Is there a gap in a four-state chain with the moves 01 ↔ 10, 13 ↔ 22 ↔ 31 and 23 ↔ 32?

Each site of an infinite chain has the states |0⟩, |1⟩, |2⟩, |3⟩, and H = Σhᵢ, where hᵢ acts on 2 consecutive sites as 2P₁ + 3P₂ + 3P₃ + (1/2)P₄, with orthogonal projectors on
P₁: 2|01⟩ − |10⟩
P₂: 2|13⟩ − 3|22⟩ + 2|31⟩
P₃: 3|23⟩ − 2|32⟩
P₄: the span of |02⟩, |03⟩, |21⟩
Bound Δ, the infimum of the positive spectrum over all finite defects and domain walls between zero-energy states.

Lower bounds on the levels εₘ are rounded down.

The moves conserve the counts 2N(1) + N(2) and N(1) − N(3). Up to period 3, the repeating patterns on which no term acts are 0, 1 and 3.

On 3 sites, h₁+h₂ splits the strings on which it acts into connected classes. Those with the lowest nonzero levels are:
002 (and 11 more with this spectrum): 1/2
012 102 (and 1 more with this spectrum): [[16,−8], [−8,9]]/10, characteristic polynomial 10x² − 25x + 8, eigenvalues (25 − √305)/20, (25 + √305)/20
013 022 031 103: [[392,−180,120,−136], [−180,355,−180,0], [120,−180,205,0], [−136,0,0,153]]/170, characteristic polynomial (2x − 1)(340x³ − 2040x² + 2983x − 868), eigenvalues 0.387, 1/2, 1.68, 3.94
113 122 131 221 311: [[24,−36,24,0,0], [−36,54,−36,0,0], [24,−36,48,−36,24], [0,0,−36,71,−36], [0,0,24,−36,24]]/34, characteristic polynomial x²(578x³ − 3757x² + 6189x − 1080), eigenvalues 0 (×2), 0.197, 2.47, 3.83
123 132 213 222 231 312 321: [[918,−612,0,0,0,0,0], [−612,720,0,−468,0,312,0], [0,0,533,−468,312,0,0], [0,−468,−468,1404,−468,−468,0], [0,0,312,−468,1230,0,−612], [0,312,0,−468,0,312,0], [0,0,0,0,−612,0,629]]/442, eigenvalues 0, 0.139, 0.377, 1.19, 2.62, …
133 223 232 313 322 331: [[156,−234,0,156,0,0], [−234,810,−306,−234,0,0], [0,−306,663,0,−306,0], [156,−234,0,312,−234,156], [0,0,−306,−234,555,−234], [0,0,0,156,−234,156]]/221, eigenvalues 0 (×2), 0.361, 2.54, 3.46, 5.64

Lower bounds. Let εₘ be the least nonzero level of m consecutive terms with open ends. Terms more than 1 apart commute, so their products are ≥ 0, and ‖h‖ ≤ 3. Squaring the block and adding its translates, as Knabe did, then gives Δ ≥ (mεₘ − 3)/(m − 1), which no length below makes positive. A semidefinite program also looks for a γ for which H² − γH splits into positive m-term pieces and positive distant products, so Δ ≥ γ.
m | largest matrix | εₘ ≥ | in the class of | unknowns in the program | γ | seconds
2 | 7 | 0.1388 | 123 | 6 | fails (≈ −2.2) | 0.04
3 | 19 | 0.1032 | 1123 | 82 | fails (≈ −0.24) | 0.1
4 | 51 | 0.0713 | 11123 | – | not run | 0.1
5 | 141 | 0.0505 | 111123 | – | not run | 0.5

Upper bounds. H maps a finite defect in such patterns only to other shapes and positions of it, and any positive level among these is at least Δ (z is the Bloch phase per step, tried at ±1). A search of hundreds of defects for low levels gave these examples:
- …000 1 000… only hops, in steps of 1. On it 5H = 10 − 4z − 4z⁻¹. At z = 1 this is 2/5.
- …333 2 333… only hops, in steps of 1. On it 13H = 39 − 18z − 18z⁻¹. At z = 1 this is 3/13.
- …111 3 111… and …111 22 111… form a closed class, which travels in steps of 1. On it 34H = [[48+24z+24z⁻¹,−36−36z⁻¹], [−36−36z,71]]. Its rank is 1 at z = −1, with null vector (1, 0), but 2 at z = 1. So a band rises continuously from zero, as about 0.17 times the squared change in wave number.

Hence Δ = 0, and no block of any length could give a positive bound.